From DQG towards DQG+T1+T2, one inequality at a time: difluorovinylidene (C₂F₂), (6e, 5o)

The model geometry is planar C2v, with these bond lengths in Å: C1–F1, C1–F2 1.30; C1–C2 1.35. Angle: F1–C1–F2 114°. H is the Coulomb Hamiltonian of 6 electrons in the 5 natural orbitals of a ¹A₁ CASSCF/def2-SVP solution, with 12 inner orbitals (7 a₁, 1 a₂, 4 b₂) kept full. This finite model is defined by its integrals in double precision, and its lower bounds say nothing about the continuum.

Orbitals (C2v labels; main atomic weights):
1 (b₁): π(C–F); F 2p 90%, C1 2p 9%
2 (a₁): on C2; C2 2s 65%, C2 2p 34%
3 (b₁): π(C1–C2); C2 2p 53%, C1 2p 43%
4 (b₁): π*(C1–C2); C1 2p 48%, C2 2p 46%
5 (b₂): C2 2p

The determinant Φ with occupations |22200⟩ lies at −274.2055 hartree. E is H's lowest singlet eigenvalue, in millihartree (mEh) from there, and −E will be called the correlation energy. Starting from the DQG lower bound, how much does each short violated inequality of type T1 or T2 buy?

Energy bounds are rounded outwards (lower ones down, upper ones up). The gaps and percentages that follow come from the printed numbers.

⟨H⟩ is linear in the one- and two-electron density matrices (the moments), so its minimum under conditions that every state obeys is a lower bound, here certified in interval arithmetic. The minimizing moments are called the optimum. With annihilators a, occupations n = a†a and their total N, ⟨B†B⟩ ≥ 0 for any linear combination B of monomials aa (D), a†a† (Q) or a†a (G). For aaa (T1) or a†aa (T2), the three-electron terms cancel in ⟨B†B + BB†⟩ ≥ 0. The moments are spin-invariant, and obey the sum rules ⟨X(N − 6)⟩ = ⟨XS_z⟩ = 0 for X = 1 or a†a.

Full CI (19 ¹A₁ functions) gives a state Ψ with the leading weights |22200⟩ 0.9206, |22020⟩ 0.0397, |20202⟩ 0.0364, |20022⟩ 0.0017, |20220⟩ 0.0014 and occupations 2.000, 1.921, 1.917, 0.086, 0.076. Ψ proves E ≤ −55.8610 and is numerically exact, so a lower bound's gap to that is its own slack. DQG gives E ≥ −56.690, a gap of 1.5% of the correlation energy, and DQG+T1+T2 gives E ≥ −55.8631 (0.0038%, in 0.2 s). Each step below finds a few monomials that expose a violation in the last optimum, imposes the condition on all their combinations (a small block of its matrix), and minimizes again. Progress is given as a share of the way from DQG to DQG+T1+T2. Moments are uncertified, and those of the DQG optimum include the occupations 2.000, 1.919, 1.914, 0.088, 0.079.

Step 1. The optimum violates T2 on orbitals 2 [on C2], 3 [π(C1–C2)] and 4 [π*(C1–C2)]. Take B₁ = a†₄↓a₃↑a₂↑ and B₂ = a†₃↓a₄↑a₂↑ (braces are anticommutators).
rounded mean of | Ψ | DQG
{B₁†, B₁} = n₂↑n₃↑(1−n₄↓) + (1−n₂↑)(1−n₃↑)n₄↓ = n₄↓ + n₂↑n₃↑ − n₂↑n₄↓ − n₃↑n₄↓ | 0.922 | 0.969
{B₂†, B₂} = n₂↑(1−n₃↓)n₄↑ + (1−n₂↑)n₃↓(1−n₄↑) | 0.076 | 0.030
{B₁†, B₂} = −[n₂↑ + (1−n₂↑)]a†₃↑a†₃↓a₄↓a₄↑ = −a†₃↑a†₃↓a₄↓a₄↑ | 0.199 | 0.200
In the last column the cross term's size exceeds the Cauchy–Schwarz limit √(0.969×0.030) = 0.170. For B = B₁ − 4B₂, ⟨B†B + BB†⟩ = 0.969 + 16×0.030 − 8×0.200 = −0.151, against 0.546 in Ψ. Then E ≥ −56.633, up by 0.057, and 6.9% of the way.

Step 2. The optimum violates T2 on orbitals 2 [on C2], 3 [π(C1–C2)] and 5 [C2 2p]. Take B₁ = a†₂↓a₅↑a₃↑ and B₂ = a†₃↓a₅↑a₂↑.
rounded mean of | Ψ | after step 1
{B₁†, B₁} = (1−n₂↓)n₃↑n₅↑ + n₂↓(1−n₃↑)(1−n₅↑) = n₂↓ − n₂↓n₃↑ − n₂↓n₅↑ + n₃↑n₅↑ | 0.076 | 0.041
{B₂†, B₂} = n₂↑(1−n₃↓)n₅↑ + (1−n₂↑)n₃↓(1−n₅↑) | 0.002 | 0.000
{B₁†, B₂} = −[n₅↑ + (1−n₅↑)]a†₃↑a†₃↓a₂↓a₂↑ = −a†₃↑a†₃↓a₂↓a₂↑ | −0.009 | −0.016
In the last column B₂ has a mean square of about zero, which by Cauchy–Schwarz leaves no room for such a cross term. For B = B₁ + 2B₂, ⟨B†B + BB†⟩ = 0.041 + 4×0.000 − 4×0.016 = −0.023, against 0.048 in Ψ. Then E ≥ −56.303, up by 0.330, and 47% of the way.

Step 3. The optimum violates T1 on orbitals 2 [on C2], 3 [π(C1–C2)], 4 [π*(C1–C2)] and 5 [C2 2p]. Take B₁ = a₃↓a₃↑a₂↑, B₂ = a₄↓a₄↑a₂↑ and B₃ = a₅↓a₅↑a₂↑.
rounded mean of | Ψ | after step 2
{B₁†, B₁} = n₂↑n₃↑n₃↓ + (1−n₂↑)(1−n₃↑)(1−n₃↓) = 1 − n₂↑ − n₃↑ − n₃↓ + n₂↑n₃↑ + n₂↑n₃↓ + n₃↑n₃↓ | 0.9224 | 0.9477
{B₂†, B₂} = n₂↑n₄↑n₄↓ + (1−n₂↑)(1−n₄↑)(1−n₄↓) | 0.0762 | 0.0504
{B₃†, B₃} = n₂↑n₅↑n₅↓ + (1−n₂↑)(1−n₅↑)(1−n₅↓) | 0.0015 | 0.0017
{B₁†, B₂} = [n₂↑ + (1−n₂↑)]a†₃↑a†₃↓a₄↓a₄↑ = a†₃↑a†₃↓a₄↓a₄↑ | −0.1990 | −0.1990
{B₁†, B₃} = [n₂↑ + (1−n₂↑)]a†₃↑a†₃↓a₅↓a₅↑ = a†₃↑a†₃↓a₅↓a₅↑ | −0.0112 | −0.0052
{B₂†, B₃} = [n₂↑ + (1−n₂↑)]a†₄↑a†₄↓a₅↓a₅↑ = a†₄↑a†₄↓a₅↓a₅↑ | 0.0092 | 0.0093
For B = B₁ + 4B₂ − 6B₃, the last column gives ⟨B†B + BB†⟩ = 0.9477 + 16×0.0504 + 36×0.0017 − 8×0.1990 + 12×0.0052 − 48×0.0093 = −0.1607, against 0.2964 in Ψ. Then E ≥ −56.187, up by 0.116, and 61% of the way.

Step 4. The optimum violates T1 on orbitals 2 [on C2], 3 [π(C1–C2)], 4 [π*(C1–C2)] and 5 [C2 2p]. Take B₁ = a₅↑a₄↓a₂↑ and B₂ = a₅↑a₃↓a₂↑.
rounded mean of | Ψ | after step 3
{B₁†, B₁} = n₂↑n₄↓n₅↑ + (1−n₂↑)(1−n₄↓)(1−n₅↑) = 1 − n₂↑ − n₄↓ − n₅↑ + n₂↑n₄↓ + n₂↑n₅↑ + n₄↓n₅↑ | 0.00000 | 0.00026
{B₂†, B₂} = n₂↑n₃↓n₅↑ + (1−n₂↑)(1−n₃↓)(1−n₅↑) | 0.00000 | 0.00021
{B₁†, B₂} = [n₂↑n₅↑ − (1−n₂↑)(1−n₅↑)]a†₄↓a₃↓ = −(1 − n₂↑ − n₅↑)a†₄↓a₃↓ | 0.00000 | 0.00053
In the last column the cross term's size exceeds the Cauchy–Schwarz limit √(0.00026×0.00021) = 0.00023. For B = B₁ − B₂, ⟨B†B + BB†⟩ = 0.00026 + 0.00021 − 2×0.00053 = −0.00059, against 0.00000 in Ψ. Then E ≥ −56.107, up by 0.080, and 71% of the way.

Step 5. The optimum violates T1 on orbitals 2 [on C2], 4 [π*(C1–C2)] and 5 [C2 2p]. Take B₁ = a₅↑a₄↓a₄↑ and B₂ = a₅↑a₂↓a₂↑.
rounded mean of | Ψ | after step 4
{B₁†, B₁} = n₄↑n₄↓n₅↑ + (1−n₄↑)(1−n₄↓)(1−n₅↑) = 1 − n₄↑ − n₄↓ − n₅↑ + n₄↑n₄↓ + n₄↑n₅↑ + n₄↓n₅↑ | 0.92227 | 0.91853
{B₂†, B₂} = n₂↑n₂↓n₅↑ + (1−n₂↑)(1−n₂↓)(1−n₅↑) | 0.00151 | 0.00171
{B₁†, B₂} = [n₅↑ + (1−n₅↑)]a†₄↑a†₄↓a₂↓a₂↑ = a†₄↑a†₄↓a₂↓a₂↑ | −0.03639 | −0.04220
In the last column the cross term's size exceeds the Cauchy–Schwarz limit √(0.91853×0.00171) = 0.03963. For B = B₁ + 18B₂, ⟨B†B + BB†⟩ = 0.91853 + 324×0.00171 − 36×0.04220 = −0.04663, against 0.10147 in Ψ. Then E ≥ −56.085, up by 0.022, and 73% of the way.

Step 6. The optimum violates T1 on orbitals 2 [on C2], 3 [π(C1–C2)], 4 [π*(C1–C2)] and 5 [C2 2p]. Take B₁ = a₄↓a₄↑a₂↑, B₂ = a₅↓a₅↑a₂↑ and B₃ = a₄↓a₃↑a₂↑.
rounded mean of | Ψ | after step 5
{B₁†, B₁} = n₂↑n₄↑n₄↓ + (1−n₂↑)(1−n₄↑)(1−n₄↓) = 1 − n₂↑ − n₄↑ − n₄↓ + n₂↑n₄↑ + n₂↑n₄↓ + n₄↑n₄↓ | 0.07622 | 0.07910
{B₂†, B₂} = n₂↑n₅↑n₅↓ + (1−n₂↑)(1−n₅↑)(1−n₅↓) | 0.00151 | 0.00181
{B₃†, B₃} = n₂↑n₃↑n₄↓ + (1−n₂↑)(1−n₃↑)(1−n₄↓) | 0.00014 | 0.00015
{B₁†, B₂} = [n₂↑ + (1−n₂↑)]a†₄↑a†₄↓a₅↓a₅↑ = a†₄↑a†₄↓a₅↓a₅↑ | 0.00917 | 0.01086
{B₁†, B₃} = [n₂↑n₄↓ − (1−n₂↑)(1−n₄↓)]a†₄↑a₃↑ = −(1 − n₂↑ − n₄↓)a†₄↑a₃↑ | 0.00002 | −0.00033
{B₂†, B₃} = [n₂↑ + (1−n₂↑)]a†₅↑a†₅↓a₄↓a₃↑ = a†₅↑a†₅↓a₄↓a₃↑ | 0.00001 | 0.00053
For B = B₁ − 5B₂ + 6B₃, the last column gives ⟨B†B + BB†⟩ = 0.07910 + 25×0.00181 + 36×0.00015 − 10×0.01086 − 12×0.00033 − 60×0.00053 = −0.01461, against 0.02695 in Ψ. Then E ≥ −56.075, up by 0.010, and 74% of the way.

Step 7. The optimum violates T2 on orbitals 2 [on C2], 3 [π(C1–C2)] and 4 [π*(C1–C2)]. Take B₁ = a†₂↓a₄↑a₂↑ and B₂ = a†₂↓a₃↑a₂↑.
rounded mean of | Ψ | after step 6
{B₁†, B₁} = n₂↑(1−n₂↓)n₄↑ + (1−n₂↑)n₂↓(1−n₄↑) = n₂↓ − n₂↑n₂↓ + n₂↑n₄↑ − n₂↓n₄↑ | 0.00000 | 0.00002
{B₂†, B₂} = n₂↑(1−n₂↓)n₃↑ + (1−n₂↑)n₂↓(1−n₃↑) | 0.00000 | −0.00001
{B₁†, B₂} = [n₂↑(1−n₂↓) − (1−n₂↑)n₂↓]a†₄↑a₃↑ = (n₂↑ − n₂↓)a†₄↑a₃↑ | 0.00000 | −0.00013
The last column's −0.00001 for B₂ is already impossible, and the cross term makes it worse. For B = B₁ + B₂, ⟨B†B + BB†⟩ = 0.00002 − 0.00001 − 2×0.00013 = −0.00025, against 0.00000 in Ψ. Then E ≥ −56.060, up by 0.015, and 76% of the way.

Step 8. The optimum violates T2 on orbitals 2 [on C2], 4 [π*(C1–C2)] and 5 [C2 2p]. Take B₁ = a†₂↑a₅↑a₄↑, B₂ = a†₅↓a₄↑a₂↓ and B₃ = a†₄↓a₅↑a₂↓.
rounded mean of | Ψ | after step 7
{B₁†, B₁} = (1−n₂↑)n₄↑n₅↑ + n₂↑(1−n₄↑)(1−n₅↑) = n₂↑ − n₂↑n₄↑ − n₂↑n₅↑ + n₄↑n₅↑ | 0.92227 | 0.91897
{B₂†, B₂} = n₂↓n₄↑(1−n₅↓) + (1−n₂↓)(1−n₄↑)n₅↓ | 0.07622 | 0.07918
{B₃†, B₃} = n₂↓(1−n₄↓)n₅↑ + (1−n₂↓)n₄↓(1−n₅↑) | 0.00151 | 0.00178
{B₁†, B₂} = −[n₄↑ + (1−n₄↑)]a†₅↑a†₅↓a₂↓a₂↑ = −a†₅↑a†₅↓a₂↓a₂↑ | 0.19127 | 0.19156
{B₁†, B₃} = [n₅↑ + (1−n₅↑)]a†₄↑a†₄↓a₂↓a₂↑ = a†₄↑a†₄↓a₂↓a₂↑ | −0.03639 | −0.04076
{B₂†, B₃} = −[n₂↓ + (1−n₂↓)]a†₄↑a†₄↓a₅↓a₅↑ = −a†₄↑a†₄↓a₅↓a₅↑ | −0.00917 | −0.01073
For B = B₁ + B₂ + 24B₃, the last column gives ⟨B†B + BB†⟩ = 0.91897 + 0.07918 + 576×0.00178 + 2×0.19156 − 48×0.04076 − 48×0.01073 = −0.06497, against 0.06391 in Ψ. Then E ≥ −56.029, up by 0.031, and 80% of the way.

Some later steps, taken in the same way:
step | type | the block's lowest eigenvalue | E ≥ | of the way | gap over −E
10 | T1 | −0.00020 | −56.021 | 81% | 0.29%
15 | T2 | −0.000028 | −56.014 | 82% | 0.27%
20 | T2 | −0.000009 | −55.998 | 84% | 0.25%
23 | T2 | −0.000004 | −55.997 | 84% | 0.24%

At step 10, withdrawing the block of step 1, 2, 3, 4, 5, 6, 7 or 8 would cost under 0.001, under 0.001, under 0.001, 0.017, under 0.001, under 0.001, 0.024 or 0.033 mEh. After step 23 the search finds nothing more to add. After step 23, the whole matrices still have an eigenvalue of −0.00011 in T1 and −0.00035 in T2.